What does it cost to align the spins of Es³⁹⁺?

The einsteinium ion Es³⁹⁺ has 60 electrons and a fixed nucleus, with H = Σᵢ(−½∇ᵢ² − 99/rᵢ) + W (continuum, nonrelativistic, atomic units), where W sums 1/rᵢⱼ over 1770 pairs. Bound the lowest energy E(S) at total spin S = 0, 4, 9, 14, 18, 22, 25, 29 and 30, and compare it with the ground state's, E₀.

Bounds, including those on the percentage cost of full polarization, are rounded outwards (lower ones down, upper ones up). Gaps and percentages come from the printed numbers.

The Hartree–Fock determinant [Kr] 4d¹⁰ 4f¹⁴ ¹S gives E₀ ≤ −29787. A multiplet of spin S or more has a component with 30 + S electrons up and 30 − S down, which fill levels separately. Without W, shell n holds n² of each at −4900.5/n²:

S | up, by shell | down, by shell | Σ 1/(2n²) | E(S) ≥
0 | 1 + 4 + 9 + 16 | 1 + 4 + 9 + 16 | 4 | −39204
4 | 1 + 4 + 9 + 16 + 4 | 1 + 4 + 9 + 12 | 791/200 | −38763
9 | 1 + 4 + 9 + 16 + 9 | 1 + 4 + 9 + 7 | 3119/800 | −38212
14 | 1 + 4 + 9 + 16 + 14 | 1 + 4 + 9 + 2 | 1537/400 | −37661
18 | 1 + 4 + 9 + 16 + 18 | 1 + 4 + 7 | 1687/450 | −36743
22 | 1 + 4 + 9 + 16 + 22 | 1 + 4 + 3 | 541/150 | −35349
25 | 1 + 4 + 9 + 16 + 25 | 1 + 4 | 7/2 | −34304
29 | 1 + 4 + 9 + 16 + 25 + 4 | 1 | 55/18 | −29948
30 | 1 + 4 + 9 + 16 + 25 + 5 | 0 | 185/72 | −25184

This already excludes S = 30 for the ground state. Smearing the 60 electrons to Gaussians of width s lowers their repulsion, and their difference from a screening charge (charges q shaped like exp(−r²/a²)) has a positive Coulomb energy. Dropping that square gives Onsager's inequality W ≥ Σᵢu(rᵢ) − D, with u(r) = maxₛ[Σq erf(r/√(a² + s²))/r − 1/(√(2π)s)] and D = ΣΣqq′/√(π(a² + a′²)). That leaves independent electrons, whose lowest levels we add up. In −½∇² − 99/r + u with no condition on the spin, (q, a) = (1.6, 0.014), (5.6, 0.041), (15.1, 0.1), (37.5, 0.26) gives D ≤ 8285.60 and, per electron, the lower bounds 1s² −4383.11, 2s² −818.76, 2p⁶ −797.97, 3s² −249.50, 3p⁶ −238.73, 3d¹⁰ −218.07, 4s² −100.09, 4p⁶ −94.87, 4d¹⁰ −84.95, 4f¹⁴ −71.20, so E₀ ≥ −21919.34 − 8285.60 ≥ −30205.

Refitting the screening for each S, and taking a determinant of that spin, brackets each excitation energy:

S | determinant | E(S) ≤ | E(S) ≥ | E(S) − E₀
0 | [Kr] 4d¹⁰ 4f¹⁴ | −29787 | −30205 | 0 to 418
4 | [Kr] 4d¹⁰ 4f¹⁰ 5s 5p³ | −29711 | −30121 | 0 to 494
9 | [Kr] 4d⁸ 4f⁷ 5s 5p³ 5d⁵ | −29553 | −29950 | 0 to 652
14 | [Ar] 3d¹⁰ 4s² 4p⁴ 4d⁵ 4f⁷ 5s 5p³ 5d⁵ 5f⁵ | −29297 | −29677 | 110 to 908
18 | [Ar] 3d⁸ 4s 4p³ 4d⁵ 4f⁷ 5s 5p³ 5d⁵ 5f⁷ 5g² | −28788 | −29145 | 642 to 1417
22 | [Ne] 3s² 3p⁵ 3d⁵ 4s 4p³ 4d⁵ 4f⁷ 5s 5p³ 5d⁵ 5f⁷ 5g⁶ | −27955 | −28282 | 1505 to 2250
25 | [Ne] 3s 3p³ 3d⁵ 4s 4p³ 4d⁵ 4f⁷ 5s 5p³ 5d⁵ 5f⁷ 5g⁹ | −27256 | −27557 | 2230 to 2949
29 | 1s² 2s 2p³ 3s 3p³ 3d⁵ 4s 4p³ 4d⁵ 4f⁷ 5s 5p³ 5d⁵ 5f⁷ 5g⁹ 6s 6p³ | −23908 | −24141 | 5646 to 6297
30 | 1s 2s 2p³ 3s 3p³ 3d⁵ 4s 4p³ 4d⁵ 4f⁷ 5s 5p³ 5d⁵ 5f⁷ 5g⁹ 6s 6p³ 6d | −19436 | −19632 | 10155 to 10769

Here are the certificates for four of these rows. For S = 9, (q, a) = (2.6, 0.018), (10.4, 0.059), (23.3, 0.16), (23.3, 0.38) and D ≤ 7703.80 (the unrounded sum of self-energies near 150, 731, 1354, 570 and cross terms near 495, 425, 180, 1603, 711, 1486). For S = 14, (q, a) = (2.3, 0.017), (9.1, 0.054), (24.1, 0.15), (24.2, 0.42) and D ≤ 7432.51 (the unrounded sum of self-energies near 124, 612, 1545, 556 and cross terms near 417, 414, 149, 1552, 587, 1476). For S = 25, (q, a) = (2.1, 0.016), (8.5, 0.052), (14.6, 0.15), (34.5, 0.4) and D ≤ 6254.88 (the unrounded sum of self-energies near 110, 554, 567, 1187 and cross terms near 370, 229, 204, 882, 820, 1330). For S = 30, (q, a) = (2.2, 0.026), (8, 0.08), (19.1, 0.21), (30.2, 0.46) and D ≤ 5138.60 (the unrounded sum of self-energies near 74.3, 319, 693, 791 and cross terms near 236, 224, 163, 767, 584, 1287). Lower bounds on the filled levels:

subshell | S = 9 | S = 14 | S = 25 | S = 30
1s | 1↑ 1↓ −4395.98 | 1↑ 1↓ −4403.61 | 1↑ 1↓ −4454.57 | 1↑ −4565.97
2s | 1↑ 1↓ −831.28 | 1↑ 1↓ −838.22 | 1↑ 1↓ −882.23 | 1↑ −939.45
2p | 3↑ 3↓ −810.31 | 3↑ 3↓ −817.44 | 3↑ 3↓ −863.34 | 3↑ −928.88
3s | 1↑ 1↓ −261.27 | 1↑ 1↓ −266.73 | 1↑ −293.88 | 1↑ −318.46
3p | 3↑ 3↓ −250.64 | 3↑ 3↓ −256.22 | 3↑ −284.93 | 3↑ −312.01
3d | 5↑ 5↓ −230.32 | 5↑ 5↓ −236.21 | 5↑ −268.71 | 5↑ −299.28
4s | 1↑ 1↓ −107.79 | 1↑ 1↓ −111.40 | 1↑ −122.39 | 1↑ −132.96
4p | 3↑ 3↓ −102.65 | 3↑ 1↓ −106.33 | 3↑ −117.84 | 3↑ −129.17
4d | 5↑ 3↓ −93.00 | 5↑ −96.84 | 5↑ −109.58 | 5↑ −121.76
4f | 7↑ −80.05 | 7↑ −84.18 | 7↑ −98.99 | 7↑ −111.22
5s | 1↑ −56.23 | 1↑ −57.67 | 1↑ −61.40 | 1↑ −66.04
5p | 3↑ −53.77 | 3↑ −55.21 | 3↑ −59.05 | 3↑ −63.91
5d | 5↑ −49.24 | 5↑ −50.69 | 5↑ −54.76 | 5↑ −59.79
5f | empty | 5↑ −44.93 | 7↑ −49.17 | 7↑ −53.96
5g | empty | empty | 9↑ −42.50 | 9↑ −46.62
6s | empty | empty | empty | 1↑ −38.99
6p | empty | empty | empty | 3↑ −37.82
6d | empty | empty | empty | 1↑ −35.60

So E(9) ≥ −22245.53 − 7703.80 ≥ −29950, E(14) ≥ −22244.16 − 7432.51 ≥ −29677, E(25) ≥ −21301.64 − 6254.88 ≥ −27557 and E(30) ≥ −14492.83 − 5138.60 ≥ −19632. As −29677 > −29787, every ground state of Es³⁹⁺ has S ≤ 13. S = 9 is not excluded: its determinant is 234 above the best one, but its gap is 397. Between neighbouring rows the bounds prove E(14) < E(18), E(18) < E(22), E(22) < E(25), E(25) < E(29) and E(29) < E(30).

Each gap, split by evaluating the steps in the determinant, against its exchange energy X (uncertified):

S | gap | smearing loss | dropped square | the rest | X | gap/X
0 | 418 | 183 | 232 | 3 | 437 | 0.96
4 | 410 | 179 | 228 | 3 | 429 | 0.96
9 | 397 | 173 | 220 | 4 | 422 | 0.94
14 | 380 | 165 | 212 | 3 | 420 | 0.90
18 | 357 | 153 | 202 | 2 | 413 | 0.86
22 | 327 | 138 | 187 | 2 | 401 | 0.82
25 | 301 | 126 | 173 | 2 | 400 | 0.75
29 | 233 | 94 | 137 | 2 | 367 | 0.63
30 | 196 | 72 | 121 | 3 | 342 | 0.57

From S = 0 to 30 the antiparallel pairs, which no Fermi hole keeps apart, go from 900 to 0, and the smearing loss from 42% to 21% of X. Full polarization costs between 34.0% and 35.7% of the total binding energy.